⁵¹V in the f7/2–p3/2–f5/2–p1/2 shell model with a surface delta force, spin 5/2

⁵¹V is modelled as three protons outside an inert ⁴⁸Ca core, in the finite basis of the orbits 0f7/2, 1p3/2, 0f5/2 and 1p1/2 at ε = 0, 3.5, 4.7 and 6 MeV. They interact only through the surface delta force −4πA δ(Ω₁₂), with all radial integrals set to 1 and A = 0.5 MeV. Bound E, the lowest of the 28 levels with spin I = 5/2.

Bounds are rounded outwards (lower ones down, upper ones up). Gaps come from the printed numbers.

Some diagonal elements of the interaction V, in MeV:
f7/2–f7/2, J = 0, 2, 4, 6: −2.00, −0.48, −0.23, −0.12
f7/2–p3/2, J = 2…5: −1.03, 0, −0.32, 0
f7/2–f5/2, J = 1…6: 0, −0.11, 0, −0.26, 0, −0.70
p3/2–p3/2, J = 0, 2: −1.00, −0.20
p3/2–f5/2, J = 1…4: 0, −0.17, 0, −0.57
f5/2–f5/2, J = 0, 2, 4: −1.50, −0.34, −0.14
Between J = 0 pairs in f7/2, p3/2, f5/2, p1/2, V ≈ [−2.00, −1.41, −1.73, −1.00; −1.41, −1.00, −1.22, −0.71; −1.73, −1.22, −1.50, −0.87; −1.00, −0.71, −0.87, −0.50].

Average over all determinants of (f7/2)³. Pair counts times means of the unrounded V are 3·(−0.286) for f7/2–f7/2. With Σε = 0, this centroid, taken without regard to spin, is −0.86.

H is the sum over 3 pairs of V + (ε₁ + ε₂)/2, whose lowest eigenvalues are at least −3.277 (J = 0), −1.350 (J = 2), −0.482 (J = 4) and −0.162 (J = 6). So E ≥ 3·(−3.277) ≥ −9.84. By Sasaki's bound one pair state holds at most (3 − 1)/2 = one pair, so filling the multiplets gives E ≥ 1·(−3.277) + 2·(−1.350) ≥ −5.98.

Minimizing ⟨H⟩ over two-body density matrices that obey necessary conditions gives a lower bound. Coupled to good angular momentum, the matrix has 94 entries, with ⟨I²⟩ = 35/4 (which fixes the spin only on average). D, Q and G require ⟨O†O⟩ ≥ 0 for O = aa, a†a† and a†a, and T1 and T2 require ⟨O†O + OO†⟩ ≥ 0 for a†a†a† and a†a†a, in blocks labelled by the rank of O. Where a row's optimum clearly violates a block not yet imposed, one is named.
conditions | blocks, largest size | E ≥ | gap | violated eigenvalue | time
D | 7, 8 | −6.01 | 87% | G(3): −0.17 | 20 ms
DQ | 14, 8 | −6.01 | 87% | G(3): −0.17 | 30 ms
DG | 15, 13 | −3.77 | 42% | T2(3/2): −0.036 | 60 ms
DQG | 22, 13 | −3.77 | 42% | T2(3/2): −0.036 | 70 ms
+T1 | 31, 28 | −3.77 | 42% | T2(3/2): −0.036 | 0.2 s
+T2 | 41, 89 | −3.63 | 40% | – | 2 s
From above, diagonalization (108 states, 20 ms) gives −1.65. So −3.63 ≤ E ≤ −1.65 MeV, with the lower bound from the +T2 row, whose own certificate isn't printed. Gaps to that upper bound are shares of 5.00 MeV, the depth of V's lowest eigenvalue.

In the trial state, the DQG certificate's squares make up its gap of 2.12 MeV (G 98%, D 2%). Of its 8 G blocks, these matter most. Listed, from unrounded values, are the lowest eigenvalue at the DQ optimum, the MeV lost if the block is dropped, its squares' value in the trial state, and the main transitions in its leading square.
block | eigenvalue | loss | value | transitions
(3) | −0.17 | 0.47 | 0.75 | 21% f5/2→f7/2, 20% p1/2→f7/2, 13% p3/2→f7/2
(1) | −0.05 | 0.17 | 0.22 | 52% f5/2→f7/2, 13% f5/2→p3/2, 13% p1/2→p3/2
(5) | −0.05 | 0.14 | 0.93 | 35% p3/2→f7/2, 32% f5/2→f7/2, 24% f7/2→f7/2
(2) | −0.04 | 0.024 | 0.14 | 20% f5/2→f7/2, 19% f5/2→p3/2, 17% p1/2→p3/2

The orbits' occupations (uncertified), and the number of pairs in the fullest J = 0 state:
optimum | f7/2 | p3/2 | f5/2 | p1/2 | pairs
DQ | 2.50 | 0.22 | 0.22 | 0.06 | 1.79
DQG | 2.76 | 0.11 | 0.11 | 0.02 | 1.23
+T1 | 2.76 | 0.11 | 0.11 | 0.02 | 1.23
+T2 | 2.78 | 0.10 | 0.09 | 0.02 | 1.15
diagonalization | 2.82 | 0.13 | 0.03 | 0.02 | 0.001

The lowest level of each of these spins, with the same H, has these two lower bounds and upper bound:
I | DQG | +T2 | E ≤
1/2 | −4.01 | −3.99 | 2.21
3/2 | −3.92 | −3.86 | −1.33
5/2 | −3.77 | −3.63 | −1.65
7/2 | −3.54 | −3.27 | −2.63
9/2 | −3.20 | −2.80 | −0.90
11/2 | −2.66 | −2.21 | −1.00
13/2 | −1.98 | −1.49 | 2.71
These figures can't order I = 1/2, 3/2, 5/2 or 9/2 against I = 7/2. Above the I = 7/2 level, I = 11/2 lies at 0.42 to 2.27 and I = 13/2 lies at 1.14 to 5.98 MeV.